Diffusion coefficient of a lattice gas whose particles have two internal states

Each site of an infinite chain is empty (0) or holds one particle, in state X or Y. Strings of adjacent sites change at these rates:
X0 ⇌ 0X: 2 both ways
XY ⇌ YX: 2 both ways
X ⇌ Y: 1/4 forward, 1/12 back
In equilibrium the sites are independent, and 0, X, Y have probabilities 1/5, 1/5, 3/5. Particles are conserved, so there is no gap: if nothing else is conserved, hydrodynamics predicts that a wave of small wave number k relaxes at the rate Dk². Bound the Green–Kubo coefficient D.

Bounds are rounded outwards (lower ones down, upper ones up). Percentages come from the printed bounds, and the one after “at least” is rounded down.

The density is 4/5, and the particle number's variance per site is χ = 4/25. By the Varadhan–Spohn formula, Dχ is the infimum of ΣPc(d + δG)². The sum is over the forward moves, of probability P, rate c and particle displacement d, and δG is the change in any weighted count G of local patterns. G = 0 gives Dχ ≤ (1/25)(2) = 2/25, so D ≤ 1/2.

Upper bounds. Let N count a pattern, with * for any site. Scaling one count optimally removes b²/A, where b = ΣPc·d·δG and A = ΣPc·δG². For G = N(XY) − N(YX), the flux Pc splits by (d, δG), apart from (0, 0), as (0, −2): 6/625, (0, −1): 53/625, (0, 1): 1/125, (1, 0): 8/625, (1, 1): 24/625, (1, 2): 18/625. The distinct gains from a pattern of up to 3 sites that contains no 0, alone or less its mirror image:
G | b | A | D ≤
N(XY) | 6/125 | 227/1250 | 0.4208
N(XXY) | 6/625 | 0.07870 | 0.4927
N(XYY) | 18/625 | 0.1199 | 0.4568
N(XY) − N(YX) | 12/125 | 178/625 | 0.2978
N(XXY) − N(YXX) | 12/625 | 0.04771 | 0.4518
N(XYY) − N(YYX) | 36/625 | 0.1606 | 0.3709
Together, N(XY) − N(YX) and N(X*Y) − N(Y*X) have A = [[178,−72], [−72,154]]/625 and b = (12/125, 0). The weights −A⁻¹b = (−0.416, −0.194) remove b·A⁻¹b, and give D ≤ 0.2506.

Lower bounds. Take other reversible rates a, of either sign, on the same moves, such that forward minus backward rates in a window equal h(window less its last site) − h(window less its first). Then ΣPa·δG = 0 for every G, and Cauchy–Schwarz gives Dχ ≥ (ΣPad)²/Σ(Pa²/c).
With each rule padded to 2 sites (an odd extra site goes on the right), take a = 1 for X0→0X, 1 for XY→YX, and otherwise 0. Then h = [X], where brackets test a pattern. So Dχ ≥ (1/25)²/(2/25), and D ≥ 1/8.
With each rule padded to 3 sites (an odd extra site goes on the right), take a = 14 for X00→0X0, 14 for X0X→0XX, 14 for X0Y→0XY, 10 for XY0→YX0, 10 for XYX→YXX, 10 for XYY→YXY, 3 for 0XX→0YX, 3 for 0XY→0YY, −3 for XX0→XY0, −3 for YX0→YY0, and otherwise 0. Then h = 14[X*] − 3[XX] − 3[XY] + [YX] + [YY]. So Dχ ≥ (14/25)²/(1528/125), and D ≥ 0.1603.

Optimizing over all patterns, or all such rates, within a window:
sites | independent choices of a | D ≥ | D ≤ | seconds
2 | 1 | 0.1250 | 0.2978 | <0.01
3 | 3 | 0.1603 | 0.2485 | 0.01
4 | 10 | 0.1677 | 0.2302 | 0.06
5 | 28 | 0.1860 | 0.2226 | 0.8
6 | 87 | 0.1915 | – | 0.9

So 0.1915 ≤ D ≤ 0.2226, a width of 14% of the upper bound. The uncorrelated estimate G = 0 is too high by at least 124%. With the same rates at other densities (a on 5 sites, G on 4):
density | bound from G = 0 | D ≥ | D ≤
4/13 | 0.5000 | 0.3929 | 0.4055
4/7 | 0.5000 | 0.2883 | 0.3156
12/13 | 0.5000 | 0.1256 | 0.1809
36/37 | 0.5000 | 0.1000 | 0.1603